Glauber dynamics of a lattice gas on the pyrochlore lattice

Every site of the pyrochlore lattice (each site has 6 neighbours) has a particle (●) or none (○). A configuration's weight has a factor 1/2 per bond with both ends occupied. At rate 1 each site is redrawn given the rest. Bound the generator's least nonzero decay rate Δ, for all large periodic systems whose sides are multiples of 6 cells.

All bounds and ranges are rounded outwards (lower limits down, upper ones up). The percentage width comes from the printed bounds.

Dobrushin's bound. A one-site difference between two coupled copies heals at rate 1. It spreads to a neighbour no faster than its influence, the total variation by which it changes that neighbour's law. So Δ ≥ 1 − Σ influence. Throughout, outside neighbours are treated as independent, even if shared or adjacent, which only adds cases. A site's law, as one neighbour (the partner) changes, with one row for each value of its odds:
other neighbours | odds ●:○ without the partner | P(●) if the partner is ●, ○ | influence
●●●●● | 1:32 | 1/65, 1/33 | 32/2145
●●●●○ | 1:16 | 1/33, 1/17 | 16/561
●●●○○ | 1:8 | 1/17, 1/9 | 8/153
●●○○○ | 1:4 | 1/9, 1/5 | 4/45
●○○○○ | 1:2 | 1/5, 1/3 | 2/15
○○○○○ | 1:1 | 1/3, 1/2 | 1/6
Here 1 − (6·1/6) is 0, so it fails.

Pairs. Minus the generator is a sum H of projectors hₓ = 1 − (conditional average over site x), which commute unless adjacent, so H² ≥ H + Σ{h,h′} over bonds. Also {h,h′} ≥ −c(h + h′), with c the two sites' maximal correlation given the rest. The largest distinct values:
their odds without each other | joint weights | c²
1:1, 1:1 | [[1,2], [2,2]] | 2²/(3·4·3·4) = 1/36
So the largest c equals the largest influence, and this gains nothing on Dobrushin.

The coefficient of h may depend on the other sites, which h leaves alone. An exact check shows {h,h′} + ah + a′h′ ≥ 0 with these a, listed by the site's odds without its partner, for partner ●, ○:
1:32 → 0.122, 0.014; 1:16 → 0.148, 0.025; 1:8 → 0.176, 0.045; 1:4 → 0.207, 0.073; 1:2 → 0.231, 0.105; 1:1 → 0.23, 0.126
Over its bonds, a site's a add up to 6·0.122 = 0.732 amid ●●●●●●; 0.014 + 5·0.148 = 0.754 amid ●●●●●○; 2·0.025 + 4·0.176 = 0.754 amid ●●●●○○; 3·0.045 + 3·0.207 = 0.756 amid ●●●○○○; 4·0.073 + 2·0.231 = 0.754 amid ●●○○○○; 5·0.105 + 0.23 = 0.755 amid ●○○○○○; 6·0.126 = 0.756 amid ○○○○○○. The largest possible sum is 0.756, so Δ ≥ 0.244.

Clusters. A semidefinite program shares the products in H² among the bonds and the connected sets of k sites, so that each set's Σb{h,h′} + Σah is ≥ 0 for every boundary. Then Δ ≥ 1 − Σa, summed over the sets that contain a site.
k | shapes | boundary cases | Δ ≥ (each a constant) | Δ ≥ (each a depends on the neighbours) | unknowns in the latter | seconds
2 | 1 | 21 | none | 0.249 | 12 | 0.04
3 | 2 | 161 | 0.502 | 0.572 | 57 | 0.3
4 | 3 | 881 | 0.673 | 0.704 | 125 | 12
Without the positive products of non-neighbours, k = 4 gives 0.704.

Upper bound. Δ ≤ ⟨H²⟩/⟨H⟩ for any test function. Take Σεₓuₓ, with u = 1, 0 on ●, ○ and ε having phases in multiples of π/3 whose differences have mean cosine −1/3 (averaging over the pattern's symmetric images gives every such bond that mean). With dₓ = hₓuₓ, the ratio is 1 + 2Σ_bonds Re(ε*ε′)⟨dd′⟩/Σ_sites |ε|²⟨d²⟩. Each average lies between its extremes over all boundary conditions of a surrounding patch:
patch | ⟨d²⟩ | ⟨dd′⟩ | Δ ≤
10 sites (0.02 s) | 0.154 to 0.227 | 0.0164 to 0.0343 | 0.856
14 sites (0.04 s) | 0.156 to 0.219 | 0.0168 to 0.0318 | 0.847
20 sites (0.6 s) | 0.159 to 0.204 | 0.0173 to 0.0286 | 0.831
Per cell, the last is 1 + (−8·0.0173)/(4·0.204). So 0.704 ≤ Δ ≤ 0.831, a width of 15% of the upper bound.